Weighted cluster bounds for the attractive Hubbard model on a chain with four-rings and three sites per cell at n = 1

Spin-½ electrons move on an infinite one-dimensional lattice with sites A, B and C in each cell. Each cell's bonds, with the far end's cell offset in brackets, are of three types:
  α: A–B, A–B(1)
  β: A–C
  γ: A–C(1), C–A(1)
Coordination numbers are 5 for A, 2 for B, and 3 for C.

  H = −Σ_bonds t T_ij + Σ_sites (U/2) q_i²,

with T_ij = Σ_σ (c†_iσ c_jσ + h.c.) and q_i = n_i − 1. Here t = 1 and U = −8. There is n = 1 electron per site, and e is the ground-state energy per site. How well do clusters of 2 to 8 sites, and stars, bound e from below?

Bounds are rounded outwards (lower ones down, upper ones up), and levels are rounded down unless marked “about”. Unless stated otherwise, gaps and percentages come from the printed numbers.

Single bonds. Sharing each site's terms equally among its bonds writes H as a sum of two-site operators h.
  α, 2 per cell (1 = A, 2 = B): h = −T_12 − 0.8 q_1² − 2 q_2². With N = 0 to 4 electrons the lowest levels are −2.8, −1.4 − 0.2√34 ≥ −2.5662, −1.4 − 0.2√149 ≥ −3.8414, −1.4 − 0.2√34 ≥ −2.5662 and −2.8.
  β, 1 per cell (1 = A, 2 = C): h = −T_12 − 0.8 q_1² − (4/3) q_2². The levels are −32/15, −16/15 − (1/15)√241 ≥ −2.1017, −10/3, −16/15 − (1/15)√241 ≥ −2.1017 and −32/15.
  γ, 2 per cell (1 = A, 2 = C): the same h as β.
The minima add, so e ≥ [2 × (−3.8414) − 3.3334 + 2 × (−3.3334)]/3 ≥ −5.8944.

Stars. Give each site its own terms and half of each of its bonds. Its neighbours then enter through a single orbital 2, with hopping ½√(Σt²).
  A: Σt² = 5 × 1², so h = −√1.25 T_12 − 4 q_1², with lowest levels −4, −2 − 0.5√21 ≥ −4.2913, −5, −2 − 0.5√21 ≥ −4.2913 and −4 for N = 0 to 4.
  B: Σt² = 2 × 1², so h = −√0.5 T_12 − 4 q_1², with lowest levels −4, −2 − 1.5√2 ≥ −4.1214, −2 − √6 ≥ −4.4495, −2 − 1.5√2 ≥ −4.1214 and −4 for N = 0 to 4.
  C: Σt² = 3 × 1², so h = −√0.75 T_12 − 4 q_1², with lowest levels −4, −2 − 0.5√19 ≥ −4.1795, −2 − √7 ≥ −4.6458, −2 − 0.5√19 ≥ −4.1795 and −4 for N = 0 to 4.
So e ≥ [−5.0000 − 4.4495 − 4.6458]/3 ≥ −4.6985.

Upper bounds come from trial states. Uncorrelated sites, filled at random so as to minimize just the on-site terms, have energy −4. A BCS state (on-site pair amplitudes up to 0.47) gives e ≤ −4.3867. Matrix-product states of bond dimension 16, 40 and 100 give e ≤ −4.3971, −4.4296 and −4.4342. A gap is the distance from a lower bound to −4.4342, relative to the energy −4 + 4.4342 = 0.4342 gained over the uncorrelated sites.

Anderson's clusters. Averaging a ground state over the lattice's symmetries keeps its energy and gives equivalent terms equal means. So if a cluster operator h has the same total coefficient, for each type of term, as one cell of H, then 3e = ⟨h⟩, which is at least the lowest level λ of h over all sectors of particle number and Sᶻ. Particle–hole symmetry makes a chemical potential unnecessary. A cluster's means refer to the lowest state of h, or to a mixture if there are several. Several clusters (I, II, …) may share h, and then their λ add. In equal sharing, each of them counts once for every symmetric copy that it has per cell. The table gives the lower bound on e when each total is shared equally, and when the shares are optimized. Sites are named by position, so B1 is site B of cell 1.
row | sites | shape | bonds | largest sector | equal weights | optimized | gap | seconds
(a) | A0 B0 C0; A0 B1 C1 | path; path | 1α 1β; 1α 1γ | 9 | −5.3173 | −5.2655 | 191% | <0.1
(b) | A0 C0 A1; A0 A1 B1 | path; path | 1β 1γ; 2α | 9 | −5.1909 | −5.1234 | 159% | <0.1
(c) | A0 C0 A1 B1 | 4-ring | 2α 1β 1γ | 36 | −4.9350 | −4.8314 | 91% | <0.1
(d) | A0 C0 A1 B1 C1 | three 4-rings | 2α 2β 2γ | 100 | −4.7185 | −4.7185 | 65% | <0.1
(e) | A0 A1 B1 C1 A2 | 4-ring, one dangling site | 2α 1β 2γ | 100 | −4.7351 | −4.6980 | 61% | 0.1
(f) | A0 B0 C0 A1 B1 C1 | three 4-rings, one dangling site | 3α 2β 2γ | 400 | −4.7116 | −4.6826 | 57% | 0.4
(g) | A0 A1 B1 C1 A2 B2 | two 4-rings | 4α 1β 2γ | 400 | −4.6692 | −4.6691 | 54% | 0.2
(h) | A0 C0 A1 B1 C1 A2 B2 | four 4-rings | 4α 2β 3γ | 1225 | −4.6236 | −4.5762 | 33% | 2
(i) | A0 C0 A1 B1 C1 A2 B2 C2 | six 4-rings | 4α 3β 4γ | 4900 | −4.5715 | −4.5011 | 15% | 8
At equal size, optimized (e) beats (d) despite having fewer bonds.

Number the sites as listed, from 1. Row (a) has bonds α 12, β 13 in I and α 12, γ 13 in II. Its optimized weights round to
  h on I = −0.67 T_12 − T_13 − 1.33 q_1² − 1.33 q_2² − 1.33 q_3².
  h on II = −1.33 T_12 − 2 T_13 − 2.67 q_1² − 2.67 q_2² − 2.67 q_3².
With 0, 1, 2, … electrons the lowest levels are about −3.99, −3.86, −5.260, −4.42, −5.260, −3.86, −3.99 on I; −8.01, −7.74, −10.537, −8.84, −10.537, −7.74, −8.01 on II. The proved minima give e ≥ [−5.2597 − 10.5369]/3 ≥ −5.2656. Keeping more decimals of the minima gives −5.2655.

Row (f) has bonds α 12 15 45, β 13 46, γ 16 34. Its optimized weights round to
  h = −0.41 T_12 − 0.99 T_15 − 0.6 T_45 − 0.53 T_13 − 0.47 T_46 − 1.46 T_16 − 0.54 T_34 − 3.44 q_1² − 0.56 q_4² + 0.02 q_2² − 4.02 q_5² − 1.36 q_3² − 2.64 q_6².
The levels are about −12.00, −12.14, −13.62, −13.65, −14.048, −14.048, −14.048, −14.048, −14.048, −13.65, −13.62, −12.14, −12.00. The proved minimum gives e ≥ −14.0483/3 ≥ −4.6828. A separate certificate, not shown, has less rounded coefficients, and its own minimum over all particle numbers gives −4.6826.

Row (g) has bonds α 13 23 26 56, β 24, γ 14 45. Its optimized weights round to
  h = −(T_13 + T_56)/2 − (T_23 + T_26)/2 − T_24 − 2(T_14 + T_45)/2 − 2.58(q_1² + q_5²)/2 − 1.42 q_2² − 4(q_3² + q_6²)/2 − 4 q_4².
The levels are about −12.00, −11.82, −13.52, −12.81, −13.84, −13.00, −14.007, −13.00, −13.84, −12.81, −13.52, −11.82, −12.00. The proved minimum gives e ≥ −14.0071/3 ≥ −4.6691.

Row (h) has bonds α 14 34 37 67, β 12 35, γ 15 23 56. In its certificate, h is the sum over rows of the coefficient times the average of the operators.
operators | equal share | mean at equal shares (uncertified) | optimized coefficient, rounded
T_ij on α bonds, total −2:
  T_14 | 1/4 | 0.55 | −0.56
  T_34 | 1/4 | 0.47 | −0.75
  T_37 | 1/4 | 0.60 | −0.46
  T_67 | 1/4 | 0.67 | −0.23
T_ij on β bonds, total −1:
  T_12 | 1/2 | 0.46 | −0.2
  T_35 | 1/2 | 0.27 | −0.8
T_ij on γ bonds, total −2:
  T_15 | 1/3 | 0.81 | −0.85
  T_23 | 1/3 | 0.89 | −0.5
  T_56 | 1/3 | 0.92 | −0.65
q_i² on A, total −4:
  q_1² | 1/3 | 0.86 | −0.92
  q_3² | 1/3 | 0.85 | −2.66
  q_6² | 1/3 | 0.87 | −0.42
q_i² on B, total −4:
  q_4² | 1/2 | 0.93 | −2.75
  q_7² | 1/2 | 0.91 | −1.25
q_i² on C, total −4:
  q_2² | 1/2 | 0.89 | −0.01
  q_5² | 1/2 | 0.85 | −3.99
The levels are about −12.00, −12.20, −13.13, −13.17, −13.54, −13.50, −13.729, −13.64, −13.729, −13.50, −13.54, −13.17, −13.13, −12.20, −12.00. The proved minimum gives e ≥ −13.7286/3 = −4.5762. Equal weights let ⟨T_67⟩ exceed ⟨T_34⟩ by 0.20, and the optimum brings both to about 0.56.

Reweighting (h) gains 0.0474, or 25% of its gap at equal weights. By the unrounded bounds of separate runs, reweighting only q_i² gives 18% of that gain and only T_ij gives 12%.

The gap 0.1420 of (h) splits among the terms of H by the difference of their uncertified means:
term | coefficient per site | mean in the bound | in the best trial state | part of the gap
T_ij on α bonds | −2/3 | 0.5591 | 0.4961 | 0.042
T_ij on β bonds | −1/3 | 0.3522 | 0.4065 | −0.018
T_ij on γ bonds | −2/3 | 0.8244 | 0.4760 | 0.232
q_i² on A | −4/3 | 0.8579 | 0.8746 | −0.022
q_i² on B | −4/3 | 0.9249 | 0.9410 | −0.021
q_i² on C | −4/3 | 0.8696 | 0.9225 | −0.071

Result: −4.5011 ≤ e ≤ −4.4342, a gap of 15%. The lower bound comes from row (i), by a separate certificate that is not shown. The best mean-field energy found, −4.3867, is too high by 0.0475 to 0.1144.